The order of levels in a quadratic-plus-quartic potential in three dimensions

(a) A particle in three dimensions has H = −∇² + V with V = 2r⁴ − r²/2 (ħ²/2m = 1). Let E(n, ℓ) be the level with n radial nodes and angular momentum ℓ ≥ 0. Place E(1, 1) among the nodeless levels E(0, ℓ).
(b) Place E(1, 2) among the nodeless levels E(0, ℓ). The rest is as in (a).

Bounds are rounded outwards (lower ones down, upper ones up). Percentages come from the rounded numbers as printed.

(a) Sector ℓ = 1. Writing ψ = rYf(r), with Y a spherical harmonic, makes f a radial function in 5 dimensions, with ∇²f = f″ + 4f′/r and weight r⁴. Let ξ = P exp(−∫W dr) have one node. States that vanish at ξ's node form a subspace of codimension one, on which Barta's argument works on each side, so E(1, 1) ≥ inf U with U = Hξ/ξ = V + div W − W² + (2WP′ − ∇²P)/P and div W = W′ + 4W/r. W is chosen to cancel the pole, and primes mean d/dr. Take P = r² − 1 and W = 5r/2. Then
  2WP′ − ∇²P = 10r² − 10 = 10(r² − 1)
  V + div W − W² = 2r⁴ − 27r²/4 + 25/2
  U = 2r⁴ − 27r²/4 + 45/2
  U − 84/5 = 2r⁴ − 27r²/4 + 57/10 = 2(r² − 27/16)² + 3/640 ≥ 0
so E(1, 1) ≥ 84/5 = 16.8.

Take φ = √r·e^(−3r²/2) and the orthogonal χ = (r² − 1)φ. Matrix elements are taken as (g, Hh) = ∫(g′h′ + Vgh). Averaging over the normalized φ², ⟨rⁿ⁺²⟩/⟨rⁿ⟩ = (n + 6)/6, so ⟨1/r²⟩ = 3/2, ⟨r²⟩ = 1, ⟨r⁴⟩ = 4/3, ⟨r⁶⟩ = 20/9 and ⟨r⁸⟩ = 40/9. Then
  (φ, Hφ) = ⟨2r⁴ + 17r²/2 − 3 + 1/(4r²)⟩ = 8/3 + 17/2 − 3 + 3/8 = 205/24
  (φ, Hχ) = ⟨2r⁶ + 13r⁴/2 − 35r²/2 + 17/4 − 1/(4r²)⟩ = 40/9 + 26/3 − 35/2 + 17/4 − 3/8 = −37/72
  (χ, Hχ) = ⟨2r⁸ + 9r⁶/2 − 30r⁴ + 131r²/4 − 11/2 + 1/(4r²)⟩ = 80/9 + 10 − 40 + 131/4 − 11/2 + 3/8 = 469/72
  ‖χ‖² = ⟨r⁴ − 2r² + 1⟩ = 4/3 − 2 + 1 = 1/3
The Ritz values solve (E − 205/24)(E − 469/24) = 1369/1728, so E(0, 1) ≤ 337/24 − √((11/2)² + 1369/1728) < 8.48 and E(1, 1) ≤ 337/24 + √((11/2)² + 1369/1728) < 19.62.

Sector ℓ = 2, where ψ = r²f(r) times a harmonic and the weight is r⁶. The state f = e^(−ar²/2) has ⟨rⁿ⁺²⟩/⟨rⁿ⟩ = (n + 7)/(2a), and kinetic energy 7a/2. So ⟨H⟩ = 7a/2 + 63/(2a²) − 7/(4a), which has a minimum near a = 2.56, and a = 5/2 gives E(0, 2) ≤ 35/4 + 126/25 − 7/10 = 1309/100 = 13.09.

Sector ℓ = 4, where ψ = r⁴f(r) times a harmonic and the weight is r¹⁰. Here H ≥ inf U with U = V + div W − W² and div W = W′ + 10W/r. For W = 3r,
  div W = 33 and W² = 9r²
  U = 2r⁴ − 19r²/2 + 33
  U − 65/3 = 2r⁴ − 19r²/2 + 34/3 = 2(r² − 19/8)² + 5/96 ≥ 0
so E(0, 4) ≥ 65/3 > 21.66.

So E(0, 2) < E(1, 1) < E(0, 4), with 16.80 ≤ E(1, 1) ≤ 19.62, a width of 26% of its numerical height above E(0, 1). These bounds don't place E(0, 3). Numerically (uncertified), E(1, 1) ≈ 19.447, E(0, 1) ≈ 8.418, E(0, 2) ≈ 12.973, E(0, 3) ≈ 17.980 and E(0, 4) ≈ 23.370.

(b) Sector ℓ = 2. Writing ψ = r²Yf(r), with Y a spherical harmonic, makes f a radial function in 7 dimensions, with ∇²f = f″ + 6f′/r and weight r⁶. States that vanish at ξ's node form a subspace of codimension one, on which Barta's argument works on each side, so E(1, 2) ≥ inf U with U = Hξ/ξ = V + div W − W² + (2WP′ − ∇²P)/P and div W = W′ + 6W/r. Take P = r² − 4/3 and W = 21r/8. Then
  2WP′ − ∇²P = 21r²/2 − 14 = (21/2)(r² − 4/3)
  V + div W − W² = 2r⁴ − 473r²/64 + 147/8
  U = 2r⁴ − 473r²/64 + 231/8
  U − 699/32 = 2r⁴ − 473r²/64 + 225/32 = 2(r² − 15/8)² + 7r²/64 ≥ 0
so E(1, 2) ≥ 699/32 > 21.84.

Take φ = r e^(−7r²/4) and the orthogonal χ = (r² − 9/7)φ. Averaging over the normalized φ², ⟨rⁿ⁺²⟩/⟨rⁿ⟩ = (n + 9)/7, so ⟨1/r²⟩ = 1, ⟨r²⟩ = 9/7, ⟨r⁴⟩ = 99/49, ⟨r⁶⟩ = 1287/343 and ⟨r⁸⟩ = 19305/2401. Then
  (φ, Hφ) = ⟨2r⁴ + 47r²/4 − 7 + 1/r²⟩ = 198/49 + 423/28 − 7 + 1 = 2577/196
  (φ, Hχ) = ⟨2r⁶ + 257r⁴/28 − 815r²/28 + 12 − 9/(7r²)⟩ = 2574/343 + 25443/1372 − 7335/196 + 12 − 9/7 = −453/686
  (χ, Hχ) = ⟨2r⁸ + 185r⁶/28 − 4695r⁴/98 + 12627r²/196 − 135/7 + 81/(49r²)⟩ = 38610/2401 + 238095/9604 − 464805/4802 + 113643/1372 − 135/7 + 81/49 = 909/98
  ‖χ‖² = ⟨r⁴ − 18r²/7 + 81/49⟩ = 99/49 − 162/49 + 81/49 = 18/49
The Ritz values solve (E − 2577/196)(E − 101/4) = 22801/19208, so E(0, 2) ≤ 3763/196 − √((593/98)² + 22801/19208) < 13.06 and E(1, 2) ≤ 3763/196 + √((593/98)² + 22801/19208) < 25.35.

Sector ℓ = 3, where ψ = r³f(r) times a harmonic and the weight is r⁸. Take f = φ = √r·e^(−3r²/2), so that f′/φ = 1/(2r) − 3r. Averaging over the normalized φ², ⟨rⁿ⁺²⟩/⟨rⁿ⟩ = (n + 10)/6, so ⟨1/r²⟩ = 3/4, ⟨r²⟩ = 5/3 and ⟨r⁴⟩ = 10/3. Then
  kinetic = ⟨9r² − 3 + 1/(4r²)⟩ = 15 − 3 + 3/16 = 195/16
  potential = ⟨2r⁴ − r²/2⟩ = 20/3 − 5/6 = 35/6
and E(0, 3) ≤ 195/16 + 35/6 = 865/48 < 18.03.

Sector ℓ = 5, where ψ = r⁵f(r) times a harmonic and the weight is r¹². Here H ≥ inf U with U = V + div W − W² and div W = W′ + 12W/r. For W = 3r,
  div W = 39 and W² = 9r²
  U = 2r⁴ − 19r²/2 + 39
  U − 83/3 = 2r⁴ − 19r²/2 + 34/3 = 2(r² − 19/8)² + 5/96 ≥ 0
so E(0, 5) ≥ 83/3 > 27.66.

So E(0, 3) < E(1, 2) < E(0, 5), with 21.84 ≤ E(1, 2) ≤ 25.35, a width of 29% of its numerical height above E(0, 2). These bounds don't place E(0, 4). Numerically (uncertified), E(1, 2) ≈ 25.133, E(0, 2) ≈ 12.973, E(0, 3) ≈ 17.980, E(0, 4) ≈ 23.370 and E(0, 5) ≈ 29.098.